Bound states of a network with eleven attractive vertices and four leads

The wires are AB, AC of length 1; AD, DF, DG, EH, FI, GL, HJ, IK of length 2; BE, KL of length 3. Half-infinite leads start at C, I (two of them) and L. A continuous ψ has the energy ∫ψ′² + Σαψ(vertex)², with α = −1 at A, B, C, D, E, F, G, H, I, J and K; α = 0 at L. Count the levels λ = −κ² below the continuum, and bound them.

Bounds on λ and κ are rounded outwards (lower ones down, upper ones up), and for the supersolution κ coth κℓ is rounded down and κ/sinh κℓ up. Percentages and factors come from the printed bounds, and are rounded up.

For given vertex values, named after the vertices, the least energy is approached with ψ linear on the wires and nearly constant on the leads:

3A²/2 + B²/3 + D²/2 − E²/6 − J²/2 − K²/6 + 5L²/6 − 2AB − 2AC − AD − 2BE/3 − DF − DG − EH − FI − GL − HJ − IK − 2KL/3
= −(1/2)(J + H)² + (1/2)(H − E)² − (2/3)(E + B/2)² + (1/2)(B − 2A)² − (1/2)(A + 2C + D)² + 2(C + D/2)² + (1/2)(D − F − G)² − (1/2)(F + G + I)² + (1/2)(I + G − K)² − (1/2)(G − K + L)² − (1/6)(K + 5L)² + (11/2)L².

With six negative squares, there are exactly six negative levels.

Cutting every wire at its midpoint lowers all levels, and forcing ψ = 0 at a vertex's neighbours raises the lowest. Either way, each attractive vertex is left at the centre of a star, whose κ solves one equation.

vertex | cut star | pinned star
A | κ[2 tanh(κ/2) + tanh(κ)] = 1, κ ≤ 0.745 | unbound: Σ1/ℓ = 5/2 ≥ 1
B | κ[tanh(κ/2) + tanh(3κ/2)] = 1, κ ≤ 0.816 | unbound: Σ1/ℓ = 4/3 ≥ 1
C | κ[1 + tanh(κ/2)] = 1, κ ≤ 0.739 | unbound: Σ1/ℓ = 1 ≥ 1
D | κ[3 tanh(κ)] = 1, κ ≤ 0.612 | unbound: Σ1/ℓ = 3/2 ≥ 1
E, K | κ[tanh(κ) + tanh(3κ/2)] = 1, κ ≤ 0.714 | κ[coth(2κ) + coth(3κ)] = 1, κ ≥ 0.323
F, G, H | κ[2 tanh(κ)] = 1, κ ≤ 0.772 | unbound: Σ1/ℓ = 1 ≥ 1
I | κ[2 + 2 tanh(κ)] = 1, κ ≤ 0.37 | unbound: Σ1/ℓ = 1 ≥ 1
J | κ[tanh(κ)] = 1, κ ≤ 1.2 | κ[coth(2κ)] = 1, κ ≥ 0.957

So −1.44 ≤ λ₁ ≤ −0.915.

For given vertex values, the least energy plus κ²∫ψ² is a quadratic form. Its matrix Q has the diagonal α + κ×(leads) + Σκ coth κℓ and the off-diagonals −κ/sinh κℓ. At κ = 1.04, (κ coth κℓ, κ/sinh κℓ) is (1.336, 0.841) for ℓ = 1; (1.072, 0.264) for ℓ = 2; (1.044, 0.093) for ℓ = 3. Rounded down and applied to (1, 1, 1, 1, 2, 1, 1, 6, 1, 22, 1, 1), Q gives

A: 2.744×1 − 0.841×(1 + 1) − 0.264×1 = 0.798
B: 1.380×1 − 0.841×1 − 0.093×2 = 0.353
C: 1.376×1 − 0.841×1 = 0.535
D: 2.216×1 − 0.264×(1 + 1 + 1) = 1.424
E: 1.116×2 − 0.093×1 − 0.264×6 = 0.555
F: 1.144×1 − 0.264×(1 + 1) = 0.616
G: 1.144×1 − 0.264×(1 + 1) = 0.616
H: 1.144×6 − 0.264×(2 + 22) = 0.528
I: 3.224×1 − 0.264×(1 + 1) = 2.696
J: 0.072×22 − 0.264×6 = 0
K: 1.116×1 − 0.264×1 − 0.093×1 = 0.759
L: 3.156×1 − 0.264×1 − 0.093×1 = 2.799

Such a positive vector with no negative row (a supersolution) makes Q positive semidefinite, so λ₁ ≥ −1.0816. In general Q has one negative pivot for each level below −κ². Take the pivots from A to L.

At κ = 1.033 they are 2.73, 1.11, 1.05, 2.16, 1.10, 1.10, 1.10, 1.07, 3.14, 0.00049, 1.08, 3.06, and at 1.032 the negative one is J's −0.00067, so −1.0671 ≤ λ₁ ≤ −1.0650.
At κ = 0.714 they are 2.13, 0.501, 0.166, 0.817, 0.271, 0.383, 0.258, −0.226, 2.13, 0.218, 0.425, 0.821, and at 0.713 the negative ones are H's −0.43 and L's −26, so −0.5098 ≤ λ₂ ≤ −0.5083.
At κ = 0.581 they are 1.93, 0.264, −0.591, 1.39, 0.365, 0.290, 0.236, −0.073, 1.17, 1.39, 0.133, 0.011, and at 0.58 the negative ones are C's −0.60, H's −0.079 and L's −0.098, so −0.3376 ≤ λ₃ ≤ −0.3364.
At κ = 0.5 they are 1.82, 0.129, −1.91, 1.12, 0.212, 0.141, −0.071, 0.029, −51.9, 0.121, 0.020, 0.346, and at 0.499 the negative ones are C's −1.9, G's −0.077, H's −0.013 and L's −2.3, so −0.25000 ≤ λ₄ ≤ −0.24900.
At κ = 0.441 they are 1.75, 0.037, −7.78, 0.982, 0.113, 0.028, −1.67, −1.09, 1.42, −0.221, 0.0085, 0.058, and at 0.44 the negative ones are C's −8.1, G's −1.8, H's −1.1, J's −0.22 and L's −0.61, so −0.19449 ≤ λ₅ ≤ −0.19360.
At κ = 0.346 they are 1.66, −0.095, 3.34, 0.808, −0.036, −0.031, 1.07, 10.3, 0.445, −0.453, −0.447, 0.0015, and at 0.345 the negative ones are B's −0.097, E's −0.038, F's −0.036, J's −0.45, K's −0.46 and L's −0.016, so −0.11972 ≤ λ₆ ≤ −0.11902.

Against those upper bounds, κ² of the deepest cut stars overstates the binding energies by at most 36%, 31%, 78%, a factor of 2.4, a factor of 3.1 and a factor of 4.7, and the supersolution, with κ set just above the numerical ground state's, overstates the first by at most 1.6%.

With R the inverse of the zero-energy form's matrix, changing one α by −1/Rᵥᵥ makes that form singular, and a level passes through zero.

vertex | α | Rᵥᵥ | the count becomes
A | −1 | 0 | 6 for every α
B | −1 | 2 | 7 for α < −3/2
C | −1 | 6/11 | 7 for α < −17/6 ≈ −2.83
D | −1 | 2/11 | 7 for α < −13/2
E | −1 | −1 | 5 for α ≥ 0
F | −1 | −16/11 | 5 for α ≥ −5/16 ≈ −0.313
G | −1 | −16/11 | 5 for α ≥ −5/16 ≈ −0.313
H | −1 | 1 | 7 for α < −2
I | −1 | 2/11 | 7 for α < −13/2
J | −1 | −1 | 5 for α ≥ 0
K | −1 | −16/11 | 5 for α ≥ −5/16 ≈ −0.313
L | 0 | 2/11 | 7 for α < −11/2